The third [3,1]S° level of four electrons on a many-valley donor of charge 4, by projecting the repulsion

In an isotropic effective-mass model, four electrons with spin and valley labels are bound to a fixed charge Z = 4. In the continuum and in effective hartree, H = Σᵢ(pᵢ²/2 − 4/rᵢ) + Σᵢ<ⱼ 1/rᵢⱼ. The sector [3,1]S° has an orbital function of Young symmetry [3,1] (three electrons can share an orbital, but not four), L = 0 and odd parity, with multiplets at E₁ ≤ E₂ ≤ …. Enclose E₃.

Bounds and ranges are rounded outwards (lower ends down, upper ends up), with levels without repulsion and the blocks' levels rounded down. The shares kept and each step's gap come from the printed numbers.

Without repulsion the orbitals lie at −8/n², and [3,1]S° begins with 1s2p²3p at −12.889; 1s2p²4p at −12.5; 1s2p²5p at −12.32; 1s2p²6p at −12.223. So E₃ ≥ −12.32. As Z → ∞ the third level becomes 1s2p²5p. The hydrogenic Slater integrals of 1s2p²5p, in units of Z, are F⁰ = 59/243, G¹ = 112/2187 for 1s2p; F⁰ = 0.03949, G¹ = 0.002787 for 1s5p; F⁰ = 93/512, F² = 45/512 for 2p²; F⁰ = 0.03648, F² = 0.004795, G⁰ = 0.001446, G² = 0.001906 for 2p5p.

For a projector P on pair functions, Cauchy–Schwarz gives 1/r₁₂ ≥ P(P r₁₂ P)⁻¹P (Bazley). With a single function this replaces ⟨1/r₁₂⟩ by 1/⟨r₁₂⟩. At Z = 4 the six pairs of 1s2p²5p [3,1]S° are:
pair | number | ⟨1/r₁₂⟩ | ⟨r₁₂⟩ | share kept
1s2p [1,1]P° | 1/2 | F⁰ − G¹/3 = 0.9029 | 1.345 | 82%
1s2p [2]P° | 3/2 | F⁰ + G¹/3 = 1.039 | 1.277 | 75%
1s5p [2]P° | 1 | F⁰ + G¹/3 = 0.1617 | 9.134 | 68%
2p² [1,1]Pᵉ | 1 | F⁰ − F²/5 = 0.6563 | 1.805 | 84%
2p5p [1,1]Pᵉ | 1/2 | F⁰ − F²/5 + G⁰ − G²/5 = 0.1463 | 9.231 | 74%
2p5p [2]Pᵉ | 3/2 | F⁰ − F²/5 − G⁰ + G²/5 = 0.1378 | 9.238 | 79%
Summed over pairs, that keeps 2.43 of a repulsion of 3.11.

Let P cover all pairs from 1s, 2p–5p, so that an electron outside this set feels no repulsion. Lower all omitted orbitals of each l to the first of them, written for instance ≥3d (Fox). This comparison Hamiltonian splits into blocks. The inner block, with all four in the set, has 24 states, starting at −10.021, −9.933 and −9.623. The others have infinitely degenerate levels. Here are the lowest few, one for each symmetry of the core, which is named by its largest component:
1s2p [1,1]P° + ≥3d, ≥3d: −9.235 − 8/9 − 8/9 ≥ −11.013
1s2p [2]P° + ≥3d, ≥3d: −9.190 − 8/9 − 8/9 ≥ −10.968
1s + ≥3d, ≥3d, ≥4f: −8.000 − 8/9 − 8/9 − 8/16 ≥ −10.278
1s2p² [2,1]Pᵉ + ≥6p: −9.922 − 8/36 ≥ −10.145
The first undercuts −9.623, so E₃ ≥ −11.013.

Next we add hydrogenic shells or compact orbitals r^(l+j) exp(−3.2r), j = 0, 1, …, whose one-electron levels are also replaced by lower bounds. Compact (1,1) means one s and one p in all. At each step E₃ lies above the lesser of the two block columns, and below full CI in the same orbitals, all verified in interval arithmetic. Gaps are relative to 2.495, the best CI energy's rise above −12.32, and times leave out the integrals and the other moves.
step | added | states | inner block's third level | lowest other block | CI | gap | seconds | other moves tried, and their gaps
1 | 1s, 2p–5p | 24 | −9.623 | [1,1]P° + ≥3d, ≥3d at −11.013 | −9.477 | 62% | 0.1 | –
2 | 6p–7p, 3d–4d, 4f | 907 | −9.921 | [2,1]Pᵉ + ≥8p at −10.033 | −9.776 | 10% | 0.6 | –
3 | 8p–9p | 1849 | −9.934 | [2,1]Pᵉ + ≥10p at −9.987 | −9.797 | 7.6% | 0.7 | compact (1,1): 7.9%
4 | compact (1,1) | 2892 | −9.891 | [2,1]Pᵉ + ≥10p at −9.945 | −9.815 | 5.2% | 0.8 | 10p–11p: 6.6%
5 | compact (2,2,1) | 6216 | −9.848 | [2,1]Pᵉ + ≥10p at −9.902 | −9.822 | 3.2% | 2.0 | 10p–11p: 4.2%
6 | 10p–11p | 9996 | −9.848 | [2,1]Pᵉ + ≥12p at −9.878 | −9.823 | 2.2% | 4.2 | –
7 | 12p | 12381 | −9.848 | [2,1]Pᵉ + ≥13p at −9.870 | −9.823 | 1.9% | 3.8 | –
8 | compact (3,3,2,1) | 24984 | −9.839 | [2,1]Pᵉ + ≥13p at −9.861 | −9.824 | 1.5% | 7.2 | –
9 | compact (5,4,3,2) | 47979 | −9.836 | [2,1]Pᵉ + ≥13p at −9.857 | −9.825 | 1.3% | 22 | –
Step 2 moves the limiting block's ≥3d to ≥5d for two electrons, worth 8(1/9 − 1/25 + 1/9 − 1/25) = 1.14, and the bound, now set by [2,1]Pᵉ + ≥8p, gains 0.980. Step 3 moves the limiting block's ≥8p to ≥10p, worth 8(1/64 − 1/100) = 0.0450, and the bound, now set by [2,1]Pᵉ + ≥10p, gains 0.046. The block [2,1]Pᵉ + ≥13p still limits the last step. Shells beyond n = 12 weren't tried. Thus −9.857 ≤ E₃ ≤ −9.825, from step 9.

These diagnostics are uncertified, and use unrounded values. The last CI state's repulsion of 1.88 comes mainly from the pair symmetries below. The fourth column is the share that the projection misses in each step's own CI state, or a dash if that has no such pairs. The last is how far the third inner level, whichever state that then is, falls if this symmetry's repulsion is dropped.
symmetry | pairs | repulsion | missed at steps 1–9 | fall
[2]P° | 2.49 | 1.03 | 8.4%, 7.1%, 7.1%, 3.4%, 1.4%, 1.4%, 1.4%, 0.96%, 0.72% | 1.26
[1,1]Pᵉ | 1.49 | 0.436 | 4.7%, 2.3%, 2.3%, 2.3%, 1.0%, 1.0%, 1.0%, 0.35%, 0.26% | 0.483
[1,1]P° | 0.50 | 0.343 | 6.4%, 6.5%, 6.5%, 2.1%, 0.62%, 0.62%, 0.62%, 0.33%, 0.21% | 0.629
[2]Pᵉ | 1.50 | 0.0704 | 2.7%, 1.6%, 0.63%, 0.49%, 0.39%, 0.34%, 0.34%, 0.27%, 0.24% | 0.115
[2]D | 0.01 | 0.00304 | –, 14%, 14%, 14%, 3.5%, 3.5%, 3.5%, 0.93%, 0.64% | 0.0146
In all 0.0094 is missed, 78% of it in [2]P° pairs, against a last gap of 0.032 that includes a drop of 0.021 to the block [2,1]Pᵉ + ≥13p. Traces aside, the CI state (in brackets, the inner block's) has 1.000 (1.000) s, 2.993 (2.994) p and 0.007 (0.007) d electrons, and in unscreened orbitals it includes 29% (30%) 1s2p²8p, 15% (14%) 1s2p3p8p, 12% (14%) 1s2p²7p and 12% (11%) 1s2p²9p.

Only a core of unnatural parity couples with a free electron to S°. The [3,1]S° continuum starts at the lowest [2,1]Pᵉ level of three electrons, which a separate calculation puts in [−9.800, −9.799]. So E₃ is bound by 0.025 to 0.058. Step 9's other eigenvalues put E₁ in [−9.902, −9.891] and E₂ in [−9.857, −9.843]. With the inner block's next level in place of its third, the best step gives only E₄ ≥ −9.857, which proves no gap above E₃.

Beyond first order, Δ = E₃ + (77/100)Z² − 0.77712Z lies in [−0.646, −0.613]. Projection and CI at other charges give:
Z = 6 (1s, 2p–9p, 3d + 25 compact): E₃ in [−23.690, −23.672], Δ in [−0.633, −0.614]
Z = 10 (1s, 2p–7p, 3d + 25 compact): E₃ in [−69.887, −69.844], Δ in [−0.659, −0.615]